Glauber dynamics of the Ising model with mixed couplings on the star lattice 3.12.12

Every site of the star lattice 3.12.12 (each site has 2 triangle bonds and 1 linking bond) has a spin + or −. A configuration's weight has a factor 2/3 per triangle bond with equal spins and 5/2 per linking bond with equal spins. At rate 1 each site is redrawn given the rest. Bound the generator's least nonzero decay rate Δ, for all large periodic systems whose sides are multiples of 6 cells.

All bounds and ranges are rounded outwards (lower limits down, upper ones up). The percentage width comes from the printed bounds.

Dobrushin's bound. A one-site difference between two coupled copies heals at rate 1. It spreads to a neighbour no faster than its influence, the total variation by which it changes that neighbour's law. So Δ ≥ 1 − Σ influence. Throughout, outside neighbours are treated as independent, even if shared or adjacent, which only adds cases. A site's law, as one neighbour (the partner) changes, with one row for each value of its odds:
other neighbours | odds +:− without the partner | P(+) if the partner is +, − | influence
triangle bond:
triangle +, linking + | 5:3 | 10/19, 5/7 | 25/133
triangle +, linking − | 4:15 | 8/53, 2/7 | 50/371
triangle −, linking + | 15:4 | 5/7, 45/53 | 50/371
triangle −, linking − | 3:5 | 2/7, 9/19 | 25/133
linking bond:
triangle ++ | 4:9 | 10/19, 8/53 | 378/1007
triangle +− | 1:1 | 5/7, 2/7 | 3/7
triangle −− | 9:4 | 45/53, 9/19 | 378/1007
Here 1 − (2·25/133 + 1·3/7) gives Δ ≥ 26/133.

Pairs. Minus the generator is a sum H of projectors hₓ = 1 − (conditional average over site x), which commute unless adjacent, so H² ≥ H + Σ{h,h′} over bonds. Also {h,h′} ≥ −c(h + h′), with c the two sites' maximal correlation given the rest. The largest distinct values:
bond | their odds without each other | joint weights | c²
triangle | 5:3, 5:3 | [[50,45], [45,18]] | 1125²/(95·63·95·63) = 625/17689
linking | 1:1, 1:1 | [[5,2], [2,5]] | 21²/(7·7·7·7) = 9/49
So the largest c on each bond equals the largest influence, and this gains nothing on Dobrushin.

The coefficient of h may depend on the other sites, which h leaves alone. An exact check shows {h,h′} + ah + a′h′ ≥ 0 with these a, listed by the site's odds without its partner, for partner +, −:
linking bond: 4:9 → 0.37, 0.41; 9:4 → 0.41, 0.37; 1:1 → 0.43, 0.43
triangle bond: 5:3 → 0.19, 0.19; 15:4 → 0.13, 0.18; 4:15 → 0.18, 0.13; 3:5 → 0.19, 0.19
Over its bonds, a site's a add up to 0.37 + 2·0.19 = 0.75 amid triangle ++, linking +; 0.41 + 2·0.18 = 0.77 amid triangle ++, linking −; 0.43 + 0.19 + 0.13 = 0.75 amid triangle +−, linking +; 0.43 + 0.13 + 0.19 = 0.75 amid triangle +−, linking −; 0.41 + 2·0.18 = 0.77 amid triangle −−, linking +; 0.37 + 2·0.19 = 0.75 amid triangle −−, linking −. The largest possible sum is 0.77, so Δ ≥ 0.23.

Clusters. A semidefinite program shares the products in H² among the bonds and the connected sets of k sites, so that each set's Σb{h,h′} + Σah is ≥ 0 for every boundary. Then Δ ≥ 1 − Σa, summed over the sets that contain a site.
k | shapes | boundary cases | Δ ≥ (each a constant) | Δ ≥ (each a depends on the neighbours) | unknowns in the latter | seconds
2 | 2 | 16 | 0.195 | 0.256 | 14 | 0.02
3 | 2 | 44 | 0.404 | 0.4280 | 46 | 0.07
4 | 3 | 82 | 0.418 | 0.4318 | 76 | 0.4
5 | 3 | 148 | 0.4259 | 0.4325 | 125 | 5
Without the positive products of non-neighbours, k = 5 gives 0.4315.

Upper bound. Δ ≤ ⟨H²⟩/⟨H⟩ for any test function. Take Σεₓuₓ, with u = 1, −1 on +, − and ε having phases in multiples of π/3 whose differences have mean cosine −1/2 on triangle bonds and 1 on linking bonds (averaging over the pattern's symmetric images gives every such bond that mean). With dₓ = hₓuₓ, the ratio is 1 + 2Σ_bonds Re(ε*ε′)⟨dd′⟩/Σ_sites |ε|²⟨d²⟩. Each average lies between its extremes over all boundary conditions of a surrounding patch:
patch | ⟨d²⟩ | ⟨dd′⟩ triangle | ⟨dd′⟩ linking | Δ ≤
6 sites (0.01 s) | 0.759 to 0.786 | 0.121 to 0.127 | −0.322 to −0.301 | 0.464
10 sites (0.01 s) | 0.77 to 0.777 | 0.122 to 0.124 | −0.316 to −0.312 | 0.4415
14 sites (0.03 s) | 0.772 to 0.775 | 0.1227 to 0.1232 | −0.315 to −0.313 | 0.4379
20 sites (0.4 s) | 0.7736 to 0.774 | 0.12286 to 0.12294 | −0.3145 to −0.3142 | 0.4354
Per cell, the last is 1 + (−6·0.12286 − 6·0.3142)/(6·0.774). So 0.4325 ≤ Δ ≤ 0.4354, a width of 0.67% of the upper bound.